BeB⁸⁺ at a bond length of 0.25: bounding the mean inverse distance from the nucleus of charge 5 from both sides by a moment bootstrap

An electron moves around two fixed nuclei on the z axis: A, of charge 5, at z = −0.125, and B, of charge 4, at z = 0.125. The boron nucleus is A, not B. The electron's distances are a from A and b from B. E is the ground-state energy. In atomic units, without the constant Coulomb energy between A and B,
  H = −∇²/2 + V, with V = −5/a − 4/b.
Take it as known from a trial state that E ≤ −28.4035. The trial state's other means are not bounds, however. The task is to bound the mean inverse distance from the nucleus of charge 5 in the exact state, without a basis set.

The configurations are |a − b| ≤ 0.25 ≤ a + b. Let c = (a² + b² − 0.0625)/(2ab), the cosine of the angle between the directions to A and B. The lowest state is unique and has no nodes, so it is a function of a and b. With Δ = ∇²,
  |∇a|² = 1, |∇b|² = 1, ∇a·∇b = c, Δa = 2/a, Δb = 2/b.
The quantity to bound is the mean of O = 1/a. In the trial state, which comes from a large variational calculation, this mean is about 5.52 (computed).

Let ψ be the lowest state, ⟨X⟩ the mean of X with weight |ψ|², and g = ∇ ln ψ. For any function f, ⟨f(H − E)⟩ = 0, which after integrating by parts reads
  ⟨f|g|²/2 + f(V − E) − Δf/4⟩ = 0.
For any vector field Y, integrating by parts gives
  ⟨Y·g + div Y/2⟩ = 0,
where div(h∇v) = ∇h·∇v + hΔv. Here Y and ∇f must stay bounded near the charges, have no jumps, and grow at most like a power, so that no boundary term is left. The bootstrap keeps a few of these identities, forgets that they come from a wave function, and allows any probability distribution of the configuration and of g that satisfies them. The bound is the most extreme mean of any allowed distribution. An identity that this distribution already satisfies can't improve it alone. One that it violates may not either, if other distributions tie with it. To prove a bound, add the identities with multipliers, so that f and Y become sums. Completing the square in g gives
  ⟨f(V − E) − Δf/4 + div Y/2 − |Y|²/(2f)⟩ ≤ 0, provided that f ≥ 0.
As f ≥ 0, this stays true with E raised to −28.4035. Call the function in these brackets U. Then if O + U ≥ C everywhere, ⟨O⟩ ≥ C, and if O − U ≤ C everywhere, ⟨O⟩ ≤ C. “Proved” means that this was verified rigorously for all configurations by Bernstein subdivision. Proved bounds are rounded outwards. Limits are for ε → 0⁺, and a vanishing probability can still add to a mean that is large there. The distributions are rounded, so they meet even the kept identities only to within about 3% of their terms.

Each round scans a list of 26 simple identities (28 for the upper bound) for single additions, taking each f with its matching Y. It also looks for groups, by adding all the identities up to some degree and, if they gain, dropping the least useful in turn. It sets aside additions that gain too little, are numerically doubtful, or would bring more than 6 new identities or 14 in all. Of the rest it keeps the one with the largest estimate of ln(old gap/new gap)/(n + 1), even if another has a better bound. Here n is the number of identities added, and the gap is to the trial state's mean of O. Any other additions shown are picked afterwards, and only if their bounds are worse and don't nearly tie. The tests on the distributions also come afterwards, and play no part in the choice.

First the lower bound. Start with (1), (2) and (3):
  (1) f = 1: ⟨|g|²⟩/2 − 5⟨1/a⟩ − 4⟨1/b⟩ − E = 0.
  (2) Y = ∇a: ⟨∇a·g⟩ + ⟨1/a⟩ = 0.
  (3) Y = ∇b: ⟨∇b·g⟩ + ⟨1/b⟩ = 0.
With f = 0.2 and Y = 0.8∇b, ⟨O⟩ ≥ 4.08 is proved.
The allowed distribution with the smallest ⟨O⟩ is about this one (computed), which no wave function has:
  probability 0.67 at a = 0.2, b = 0.45 (on the axis, on the side of A), with g = −4∇b
  probability 0.33 at a = 0.45, b = 0.2 (on the axis, on the side of B), with g = −4∇b
  probability 0.94ε at a = 0.25 + ε, b = ε (at B), with g = −4∇b

Round 1. Some of the candidate identities, tested on this distribution with E = −28.4035:
  (4) Y = b∇b: ⟨b∇b·g⟩ + 3/2 = 0.
    Here the left side is −1.47 + 1.50 ≈ 0.03.
  (5) f = a: ⟨a|g|²⟩/2 − ⟨1/a⟩/2 − 5 − 4⟨a/b⟩ − E⟨a⟩ = 0.
    Here the left side is 2.26 − 2.04 − 5.00 − 5.10 + 8.02 ≈ −1.86.
  (6) Y = a∇b: ⟨a∇b·g⟩ + ⟨a/b⟩ + ⟨c⟩/2 = 0.
    Here the left side is −1.13 + 1.28 + 0.50 ≈ 0.65.
  (7) f = b: ⟨b|g|²⟩/2 − ⟨1/b⟩/2 − 4 − 5⟨b/a⟩ − E⟨b⟩ = 0.
    Here the left side is 2.9 − 2.0 − 4.0 − 8.3 + 10.4 ≈ −1.0.
  (8) Y = b∇a: ⟨b∇a·g⟩ + ⟨b/a⟩ + ⟨c⟩/2 = 0.
    Here the left side is −1.47 + 1.65 + 0.50 ≈ 0.68.
  (9) Y = a∇a: ⟨a∇a·g⟩ + 3/2 = 0.
    Here the left side is −1.13 + 1.50 ≈ 0.37.
  (10) f = b²: ⟨b²|g|²⟩/2 − 3/2 − 5⟨b²/a⟩ − 4⟨b⟩ − E⟨b²⟩ = 0.
    Here the left side is 1.19 − 1.50 − 3.54 − 1.47 + 4.23 ≈ −1.09.
  (11) Y = b²∇a: ⟨b²∇a·g⟩ + ⟨b²/a⟩ + ⟨bc⟩ = 0.
    Here the left side is −0.596 + 0.708 + 0.368 ≈ 0.480.
  (12) Y = b²∇b: ⟨b²∇b·g⟩ + 2⟨b⟩ = 0.
    Here the left side is −0.596 + 0.735 ≈ 0.139.
Adding identities to those kept so far would give (computed):
  (4), (5) and (6): ⟨O⟩ ≥ 4.90
  (4), (7) and (8): ⟨O⟩ ≥ 4.25
  (5), (6) and (9): ⟨O⟩ ≥ 4.58
  (10), (11) and (12): ⟨O⟩ ≥ 4.12
Keep (4), (5) and (6). Leaving one of them out would give, for example (computed):
  (4) and (5) alone: no gain (meaning under about 1% of what is left to gain)
  (5) and (6) alone: ⟨O⟩ ≥ 4.36
With f = 0.3615 + 0.7a and Y = 1.54∇a + (0.65 + 6a − 0.8b)∇b, ⟨O⟩ ≥ 4.88 is proved.
The allowed distribution with the smallest ⟨O⟩ is about this one (computed), which no wave function has:
  probability 0.821 at a = 0.181, b = 0.276 (on the side of A), with g = −3.15∇a − 3.1∇b
  probability 0.17 at a = 0.65, b = 0.4 (on the axis, on the side of B), with g = −1.89∇a − 5.18∇b
  probability 0.009 at a = 0.125, b = 0.125 (between A and B, in the midplane), with g = −3.43∇a − 2.9∇b
  probability 1.4ε at a = 0.25 + ε, b = ε (at B), with g = −2.87∇a − 4.01∇b

Round 2. Some of the candidate identities, tested on this distribution with E = −28.4035:
  (9) as above.
    Here the left side is −1.46 + 1.50 ≈ 0.04.
  (10) as above.
    Here the left side is 1.57 − 1.50 − 1.94 − 1.18 + 2.55 ≈ −0.50.
  (13) Y = ab∇a: ⟨ab∇a·g⟩ + 3⟨b⟩/2 + ⟨ac⟩/2 = 0.
    Here the left side is −0.501 + 0.444 + 0.089 ≈ 0.032.
  (14) Y = ab∇b: ⟨ab∇b·g⟩ + 3⟨a⟩/2 + ⟨bc⟩/2 = 0.
    Here the left side is −0.500 + 0.390 + 0.086 ≈ −0.024.
  (15) Y = a²∇a: ⟨a²∇a·g⟩ + 2⟨a⟩ = 0.
    Here the left side is −0.631 + 0.520 ≈ −0.111.
  (16) f = ab: ⟨ab|g|²⟩/2 − ⟨a/b⟩/2 − ⟨b/a⟩/2 − 4⟨a⟩ − 5⟨b⟩ − ⟨c⟩/2 − E⟨ab⟩ = 0.
    Here the left side is 1.69 − 0.59 − 0.68 − 1.04 − 1.48 − 0.27 + 2.42 ≈ 0.05.
  (17) Y = a²∇b: ⟨a²∇b·g⟩ + ⟨a²/b⟩ + ⟨ac⟩ = 0.
    Here the left side is −0.630 + 0.366 + 0.178 ≈ −0.086.
  (8) as above.
    Here the left side is −1.52 + 1.37 + 0.27 ≈ 0.12.
  (7) as above.
    Here the left side is 4.94 − 2.44 − 4.00 − 6.83 + 8.40 ≈ 0.07.
Adding identities to those kept so far would give (computed):
  (9): ⟨O⟩ ≥ 4.92
  (13), (14) and (16): ⟨O⟩ ≥ 4.99
  (8): ⟨O⟩ ≥ 4.98
  (7) and (8): ⟨O⟩ ≥ 5.01
  (9), (10), (13), (14), (15) and (17): ⟨O⟩ ≥ 5.43
Keep (9), (10), (13), (14), (15) and (17). Leaving one of them out would give, for example (computed):
  (9), (10), (13), (14) and (15) alone: ⟨O⟩ ≥ 5.34
  (9), (10), (13), (14) and (17) alone: ⟨O⟩ ≥ 5.20
With f = 0.2934 + 1.622a + 0.014b² and Y = (1.283 + 6.2a − 8.2a² + 5ab)∇a + (0.71 + 6.4a − 0.394b + 8a² − 4.7ab)∇b, ⟨O⟩ ≥ 5.424 is proved.

Round 3. Some of the candidate identities:
  (18) f = a²: ⟨a²|g|²⟩/2 − 3/2 − 4⟨a²/b⟩ − 5⟨a⟩ − E⟨a²⟩ = 0.
  (19) f = ab²: ⟨ab²|g|²⟩/2 − 3⟨a⟩/2 − ⟨b²/a⟩/2 − 4⟨ab⟩ − 5⟨b²⟩ − ⟨bc⟩ − E⟨ab²⟩ = 0.
  (20) Y = ab²∇a: ⟨ab²∇a·g⟩ + 3⟨b²⟩/2 + ⟨abc⟩ = 0.
  (21) Y = ab²∇b: ⟨ab²∇b·g⟩ + 2⟨ab⟩ + ⟨b²c⟩/2 = 0.
Adding identities to those kept so far would give (computed):
  (7) and (8): ⟨O⟩ ≥ 5.486
  (18): ⟨O⟩ ≥ 5.429
  (19), (20) and (21): ⟨O⟩ ≥ 5.464
  (11): no gain
Keep (7) and (8). Leaving one of them out would give, for example (computed):
  (8) alone: ⟨O⟩ ≥ 5.430
  (7) alone: ⟨O⟩ ≥ 5.462
With f = 0.31795 + 1.8293a − 0.42b + 0.007b² and Y = (1.4837 + 5.8a − 2b − 7a² + 10.65ab)∇a + (0.563 + 7.6a − 0.67b + 7a² − 10.7ab)∇b, ⟨O⟩ ≥ 5.484 is proved.

Now the upper bound. Start with (1), (2) and (3).
With f = 0.2 and Y = 2∇a + 0.8∇b, ⟨O⟩ ≤ 14 is proved.
The allowed distribution with the largest ⟨O⟩ is about this one (computed), which no wave function has:
  probability 1 at a = 0.2, b = 0.45 (on the axis, on the side of A), with g = −10∇a − 4∇b
  probability 12ε at a = 0.25 + ε, b = ε (at B), with g = −10∇a − 4∇b
  probability 8.9ε at a = ε, b = 0.25 + ε (at A), with g = −10∇a − 4∇b

Round 1. Some of the candidate identities, tested on this distribution with E = −28.4035:
  (7) as above.
    Here the left side is 44.1 − 7.1 − 4.0 − 22.4 + 12.8 ≈ 23.4.
  (8) as above.
    Here the left side is −6.30 + 4.48 + 0.50 ≈ −1.32.
  (4) as above.
    Here the left side is −6.30 + 1.50 ≈ −4.80.
  (5) as above.
    Here the left side is 19.6 − 7.0 − 5.0 − 13.8 + 5.7 ≈ −0.5.
  (9) as above.
    Here the left side is −2.80 + 1.50 ≈ −1.30.
  (6) as above.
    Here the left side is −2.80 + 3.44 + 0.50 ≈ 1.14.
Adding identities to those kept so far would give (computed):
  (4), (7) and (8): ⟨O⟩ ≤ 9.0
  (5), (6) and (9): ⟨O⟩ ≤ 8.7
  (5), (7), (8) and (9): ⟨O⟩ ≤ 6.7
Keep (5), (7), (8) and (9). Leaving one of them out would give, for example (computed):
  (5), (7) and (8) alone: ⟨O⟩ ≤ 7.6
  (7), (8) and (9) alone: ⟨O⟩ ≤ 7.3
With f = 0.28 − 0.8a + 0.8b and Y = (1.58 − 6a + 6b)∇a + ∇b, ⟨O⟩ ≤ 6.74 is proved.

Round 2. Adding identities to those kept so far would give (computed):
  (15), (17) and (18): ⟨O⟩ ≤ 6.24
  (10), (11) and (12): ⟨O⟩ ≤ 6.11
  (4): ⟨O⟩ ≤ 6.42
Keep (10), (11) and (12). Leaving one of them out would give, for example (computed):
  (10) and (12) alone: ⟨O⟩ ≤ 6.34
  (10) and (11) alone: ⟨O⟩ ≤ 6.17
With f = 0.6903 − 1.14a + 0.65b + 0.2b² and Y = (3.028 − 8a + 6b + 4b²)∇a + (2 − 4b²)∇b, ⟨O⟩ ≤ 6.14 is proved.
The allowed distribution with the largest ⟨O⟩ is about this one (computed), which no wave function has:
  probability 0.729 at a = 0.194, b = 0.282 (on the side of A), with g = −5.22∇a − 2.52∇b
  probability 0.15 at a = 0.225, b = 0.063 (on the side of B), with g = −3.41∇a − 4.17∇b
  probability 0.061 at a = 0.83, b = 0.58 (on the axis, on the side of B), with g = −6.44∇a − 3.47∇b
  probability 0.06 at a = 0.037, b = 0.287 (on the axis, on the side of A), with g = −5.62∇a − 1.96∇b

Round 3. Some of the candidate identities, tested on this distribution with E = −28.4035:
  (6) as above.
    Here the left side is −1.35 + 1.13 + 0.22 ≈ 0.00.
  (14) as above.
    Here the left side is −0.507 + 0.342 + 0.076 ≈ −0.089.
  (13) as above.
    Here the left side is −0.559 + 0.401 + 0.057 ≈ −0.101.
Adding identities to those kept so far would give (computed):
  (6): no gain
  (14): ⟨O⟩ ≤ 6.00
  (13): ⟨O⟩ ≤ 5.84
Keep (13). With f = 0.728 − 1.4a + 0.365b + 0.8b² and Y = (3.09 − 8a + 4b − 6ab + 9b²)∇a + (1.72 − 0.9b²)∇b, ⟨O⟩ ≤ 5.86 is proved.
The allowed distribution with the largest ⟨O⟩ is about this one (computed), which no wave function has:
  probability 0.387 at a = 0.256, b = 0.194 (on the side of B), with g = −3.95∇a − 3.58∇b
  probability 0.21 at a = 0.35, b = 0.28 (on the side of B), with g = −3.79∇a − 4.09∇b
  probability 0.21 at a = 0.067, b = 0.258 (on the side of A), with g = −5.22∇a − 2.12∇b
  probability 0.15 at a = 0.345, b = 0.523 (on the side of A), with g = −5.81∇a − 2.25∇b
  probability 0.043 at a = 0.22, b = 0.03 (between A and B, on the side of B), with g = −3.29∇a − 3.98∇b

Round 4. Some of the candidate identities, tested on this distribution with E = −28.4035:
  (16) as above.
    Here the left side is 1.85 − 0.62 − 0.75 − 0.99 − 1.34 − 0.23 + 2.01 ≈ −0.07.
  (14) as above.
    Here the left side is −0.456 + 0.372 + 0.078 ≈ −0.006.
  (4) as above.
    Here the left side is −1.57 + 1.50 ≈ −0.07.
Adding identities to those kept so far would give (computed):
  (14) and (16): ⟨O⟩ ≤ 5.83
  (4): ⟨O⟩ ≤ 5.77
Keep (4). With f = 0.902 − 1.37a − 0.223b + 1.16b² and Y = (3.56 − 8a + 3.9b − 5ab + 6b²)∇a + (2.14 − 3b + 3b²)∇b, ⟨O⟩ ≤ 5.78 is proved.

Together, 5.484 ≤ ⟨O⟩ ≤ 5.78.